Lower bounds from spin-reflection positivity for an acyclic C₉H₁₁ radical in the Pariser–Parr–Pople model

The molecule is C₉H₁₁, with the SMILES [CH2]C=C(C=C)C=CC=C. Its nine carbons, numbered in that order, have one π orbital each, and the eight bonds are 1–2–3–4–5, 6–7–8–9 and 3–6. The Hamiltonian is H = −t Σ hᵢⱼ + U Σ nᵢ↑nᵢ↓ + Σ Vᵢⱼ(nᵢ − 1)(nⱼ − 1), where hᵢⱼ = Σσ (c†ᵢσ cⱼσ + h.c.) hops along a bond. Here t = 2.4 eV and U = 11.13 eV. The geometry is idealized as flat, with bonds of 1.4 Å and 120° angles; 1–2–3–4, 6–3–4–5, 2–3–6–7, 3–6–7–8 and 6–7–8–9 are trans. The last sum has each pair of atoms once. At r Å apart, Vᵢⱼ is the Mataga–Nishimoto form U/(1 + Ur/14.4) rounded to 0.01 eV, which at the shortest distances gives 5.35 eV at 1.40 Å, 3.87 eV at 2.425 Å and 3.52 eV at 2.80 Å.

E(M) is the lowest energy of this finite lattice model with nine π electrons and Sᶻ = M, that is, with total spin at least M. We certify these energies and the spin gap.

Bounds are rounded outwards (lower ones down, upper ones up), unless marked ≈. Differences and percentages come from the printed numbers, and errors marked < are rounded up.

Atoms 1, 3, 5, 7 and 9 form one sublattice, against four in the other, and we start from half the difference, M = 1/2. Exchange particles and holes for the down spins, with a sign on one sublattice. A state becomes a 126×126 matrix W, indexed by the occupations a of five up electrons and b of five down holes. H acts as L(W) = TW + WT + D∘W, where T is the spinless hopping, ∘ multiplies entries, and D(a, b) = ½Σᵢⱼ Vᵢⱼ(aᵢ − bᵢ)(aⱼ − bⱼ) with Vᵢᵢ = 11.13 eV. Moving one electron from atom 1 to 2 costs D = 11.13 − 5.35 = 5.78 eV. The matrix V has no eigenvalue below 4.63 eV, so the cross term −a·Vb is minus a Gram matrix.

Replacing a Hermitian W by |W| can't raise that term and changes no other, so some lowest state has W₀ ⪰ 0 (Lieb). If W ≻ 0 and L(W) ⪰ eW, then E(1/2) tr(W₀W) = tr(W₀L(W)) ≥ e tr(W₀W). This matrix form of Barta's bound needs only 126×126 factorizations for 15,876 amplitudes. The Hückel levels are ±4.901, ±3.649, ±2.400, ±1.729 and 0 eV. W = 1 has L(W) = 2T, so the lowest five give e ≈ 2×(−12.679) = −25.358 eV. The best determinant found gives −13.16807 eV and a converged Lanczos vector −15.01812 eV. Errors below are measured from the latter, as shares of the correlation energy between the two, 1.85005 eV.

The matrix exp(−βT) is a projected spin-density-wave state, and multiplying its entries by exp(−gD), a Jastrow factor, keeps it positive (β and g are in 1/eV). With tr W² = 1 and δ = 10⁻⁷ added to the diagonal, the largest e and the Rayleigh quotient bracket E(1/2) (a dash is below −100):

β | g = 0 | g = 0.02 | g = 0.05 | g = 0.07 | g = 0.1
0.15 | [−18.2, −10.7] | [−18.7, −10.0] | [−19.5, −9.0] | [−20.0, −8.3] | [−20.6, −7.2]
0.3 | [−48, −13.5] | [−20.1, −13.5] | [−16.7, −13.0] | [−17.2, −12.5] | [−18.0, −11.5]
0.4 | [–, −13.7] | [−45, −14.05] | [−16.3, −14.09] | [−16.3, −13.8] | [−17.1, −13.1]
0.7 | [–, −12.8] | [–, −13.7] | [−34, −14.56] | [−20.1, −14.76] | [−16.8, −14.60]
1.5 | [–, −11.9] | [–, −13.0] | [−57, −14.13] | [−41, −14.54] | [−32, −14.70]
3 | [–, −11.7] | [–, −12.8] | [−84, −13.9] | [−70, −14.42] | [−78, −14.62]

The best lower bound here, at β = 0.4 and g = 0.07, errs by 69%, and the best upper bound, at β = 0.7 and g = 0.07, by 14%. Lanczos vectors grown from W = 1 needn't be positive, so δ is tuned for their lower bounds.

steps | least eigenvalue of W | δ | E(1/2) ≥ | error | E(1/2) ≤ | error
4 | −0.03 | 0.1 | −17.97 | 160% | −12.865 | 116%
8 | −0.01 | 0.1 | −17.11 | 113% | −14.844 | 9.4%
12 | −0.004 | 0.03 | −17.99 | 161% | −15.005 | 0.71%
16 | −2×10⁻⁴ | 0.003 | −15.83 | 44% | −15.01756 | 0.030%
24 | −2×10⁻⁵ | 3×10⁻⁴ | −15.097 | 4.3% | −15.01811 | 0.00054%
32 | 3×10⁻⁶ | 3×10⁻⁵ | −15.0248 | 0.36% | −15.01812 | <0.0006%

After 82 Lanczos steps, W's eigenvalues begin 0.859, 0.255, 0.221, 0.215 and 0.161. With δ = 10⁻⁷ it proves −15.01815 ≤ E(1/2) ≤ −15.01812 eV, in 0.1 s. Other sectors go the same way.

M | size of W | free electrons | E(M) ≥ | E(M) ≤ | E(M) − E(M − 1)
1/2 | 126 | −25.358 | −15.0182 | −15.0181 | –
3/2 | 84 | −21.900 | −12.8440 | −12.8439 | [2.1741, 2.1743]
5/2 | 36 | −17.100 | −10.1019 | −10.1018 | [2.7420, 2.7422]
7/2 | 9 | −9.802 | −5.7747 | −5.7746 | [4.3271, 4.3273]
9/2 | 1 | 0.000 | 0.0000 | 0.0000 | [5.7746, 5.7747]

So the ground state is a doublet, and the lowest state of higher spin is 2.1741 to 2.1743 eV above it, against 3.458 eV for free electrons.